Bose–Hubbard model on the zigzag chain at fixed chemical potential: moment bootstrap

Each site of the infinite zigzag chain (short bonds join i to i + 1, and long bonds i to i + 2) holds any number of bosons, n = b†b. A site has 2 short bonds and 2 long bonds.
H = −Σ_short (b_i†b_j + h.c.) − ½ Σ_long (b_i†b_j + h.c.) + 5 Σ n_i(n_i − 1) − 4 Σ n_i.
Bound e, the lowest energy per site over all particle numbers.

Bounds and proved ranges are rounded outwards (lower ends down, upper ends up). Gaps come from the rounded bounds.

For a first lower bound, dropping (b_i − b_j)†(b_i − b_j) ≥ 0 from every bond leaves 5n(n − 1) − 7n on each site. For n = 0, 1, 2, … this convex function starts 0, −7, −4, 9, so e ≥ −7.

Trial states give the upper bounds −4.480 from a mean-field product with ⟨n⟩ = 1.05 and |⟨b⟩| = 0.78; −4.601 from a product of clusters of 4 sites; −4.641, −4.710, −4.719 and −4.720 from matrix-product states of bond dimension 2, 4, 8 and 12.

The bootstrap works with the moments of a large periodic lattice's ground state, which stays a ground state when averaged over the space group, complex conjugation and the global phase. Let 1 be a neighbour of site 0 across a short bond and 2 be a neighbour across a long bond, and average over the choices. Then
e = −4⟨n⟩ + 5⟨b†²b²⟩ − 2⟨b₀†b₁⟩ − ⟨b₀†b₂⟩.
Minimizing this under constraints that the ground state obeys gives a lower bound. For any operators O, the matrix ⟨O†O′⟩ is positive (positivity), and ⟨[H, O]⟩ = 0 (stationarity). As no O can lower the energy, the matrix G(O, O′) = ½⟨O†[H, O′] + O′†[H, O]⟩ is positive too (stability). For example,
G(b, b) = 4⟨n⟩ − 10⟨b†²b²⟩ + 2⟨b₀†b₁⟩ + ⟨b₀†b₂⟩
G(b†, b†) = −4 + 16⟨n⟩ + 10⟨b†²b²⟩ − 2⟨b₀†b₁⟩ − ⟨b₀†b₂⟩
G(n, n) = 2⟨b₀†b₁⟩ + ⟨b₀†b₂⟩
G(b², b²) = −2⟨b†²b²⟩ − 20⟨b†³b³⟩ + 4⟨b₀†²b₀b₁⟩ + 2⟨b₀†²b₀b₂⟩
G(b†b², b†b²) = −6⟨b†²b²⟩ − 26⟨b†³b³⟩ − 10⟨b†⁴b⁴⟩ + 4⟨b₀†²b₀b₁⟩ + 2⟨b₀†²b₀b₂⟩ + 2⟨b₀†³b₀²b₁⟩ + ⟨b₀†³b₀²b₂⟩
G(b†², b†²) = 4 + 128⟨n⟩ + 122⟨b†²b²⟩ + 20⟨b†³b³⟩ − 8⟨b₀†b₁⟩ − 4⟨b₀†b₂⟩ − 4⟨b₀†²b₀b₁⟩ − 2⟨b₀†²b₀b₂⟩
G(b, b†b²) = −6⟨b†²b²⟩ − 10⟨b†³b³⟩ + 2⟨b₀†²b₀b₁⟩ + ⟨b₀†²b₀b₂⟩

The first rung is positivity for the operators 1, b₀², b₀³, and b, b† and n on site 0 and its 4 neighbours. Later rungs add stationarity and stability, which grow with the moments in use, and these groups of operators with their adjoints (not counting any that the first rung has):
hops (8 operators): b_i†b_j, n_j on bonds at site 0
far (48 operators): b within seven steps
two-step (20 operators): b_i†b_k for two-step paths that contain site 0, other than the hops
cubics (42 operators): b_i, n_i b_i, n_i b_j, b_i†b_j² on the hops' bonds
pairs (17 operators): b_i², b_i b_j there
quartics (25 operators): b_i†²b_i², b_i†²b_i b_j, n_i n_j there
integers: ⟨O†(n₀ − m)(n₀ − m − 1)O′⟩ is positive, for m = 0…3 and O of degree 2 or less
Each dual certificate is checked in interval arithmetic. Its residual is controlled by a priori bounds ⟨b†ᵏbᵏ⟩ ≤ 1.7, 1.2, 0.56, 0.39, … for k = 1, 2, …, which follow from G(bᵏ, bᵏ) ≥ 0.

Each row keeps the earlier constraints. Where there was a choice, the first column shows the gap that each candidate would leave, and the best was taken. Gaps to −4.720 are relative to the size of the best trial state's hopping energy, which is 1.75.
gap if added | added | moments | largest matrix | e ≥ | gap | seconds (other candidates excluded)
– | first rung | 11 | 6 | −7.201 | 142% | 0.02
– | stationarity and stability | 17 | 6 | −7.201 | 142% | 0.03
hops 24%, far 142%, two-step 35%, cubics 24%, pairs 142%, quartics 101%, integers 130% | hops | 84 | 14 | −5.133 | 24% | 0.06
far 24%, two-step 19%, cubics 16%, pairs 18%, quartics 12%, integers 24% | quartics | 221 | 39 | −4.925 | 12% | 0.2
far 12%, two-step 8.2%, cubics 10%, pairs 11%, integers 11% | two-step | 407 | 59 | −4.864 | 8.2% | 0.4
far 8.2%, cubics 6.9%, pairs 7.7%, integers 7.8% | cubics | 589 | 59 | −4.841 | 6.9% | 1
far 5.1%, pairs 6.9%, integers 6.7% | far | 1170 | 59 | −4.809 | 5.1% | 5
pairs 5.1%, integers 5.0% | integers | 1191 | 59 | −4.807 | 5.0% | 6
– | pairs | 1191 | 59 | −4.807 | 5.0% | 5
The last rung has 175 stationarity equations. Its gap is 15% without stability, 8.3% without quartics, 7.5% without cubics, 7.4% without hops, 6.6% without far, 6.4% without two-step, 5.1% without stationarity, 5.1% without integers and still 5.0% without pairs.

Some optimal moments of the first and last rungs follow. They are uncertified, and quantities at an optimum use their unrounded values. Extremizing a moment on the last rung, with the energy held below the best trial state's, proves a range for it. A dash marks a first-rung moment that isn't in e, or a range that wasn't calculated.
moment | first rung | last rung | proved range
⟨n⟩ | 1.20 | 1.05 | 0.96 to 1.15
⟨b†²b²⟩ | 0.24 | 0.26 | 0.14 to 0.42
⟨b₀†b₁⟩ | 1.20 | 0.66 | 0.52 to 0.79
⟨b₀†b₂⟩ | 1.200 | 0.596 | –
⟨n₀n₁⟩ | – | 1.049 | –
⟨b†³b³⟩ | – | 0.015 | –
At the last optimum, G(b, b†b²)² ≤ G(b, b) G(b†b², b†b²) reads 0.483² ≤ 3.48 × 0.651. The bounds leave open whether the density is exactly 1. In all, −4.807 ≤ e ≤ −4.720. Fitted to the last rung's moments, the operator A ≈ b₀ + 2.27n₀b₀ − 0.68 Σ_short b_j + 0.063 Σ_long b_j + 0.017n₀ Σ_short b_j − 0.012n₀ Σ_long b_j − 1.11 Σ_short n_j b_j + 0.15 Σ_long n_j b_j has ⟨A†A⟩ = 0.0052 before rounding, against 1.1 for its first term alone, so its square is a nearly tight constraint.

With stationarity, stability, hops, quartics and two-step added, at other chemical potentials:
coefficient of Σ n | e ≥ | trial state's e | ⟨n⟩
1 | −0.656 | −0.578 | 0.35 to 0.66
−3/2 | −2.51 | −2.30 | 0.66 to 1.00
−13/2 | −7.76 | −7.59 | 1.10 to 1.47
−9 | −11.40 | −11.16 | 1.36 to 1.75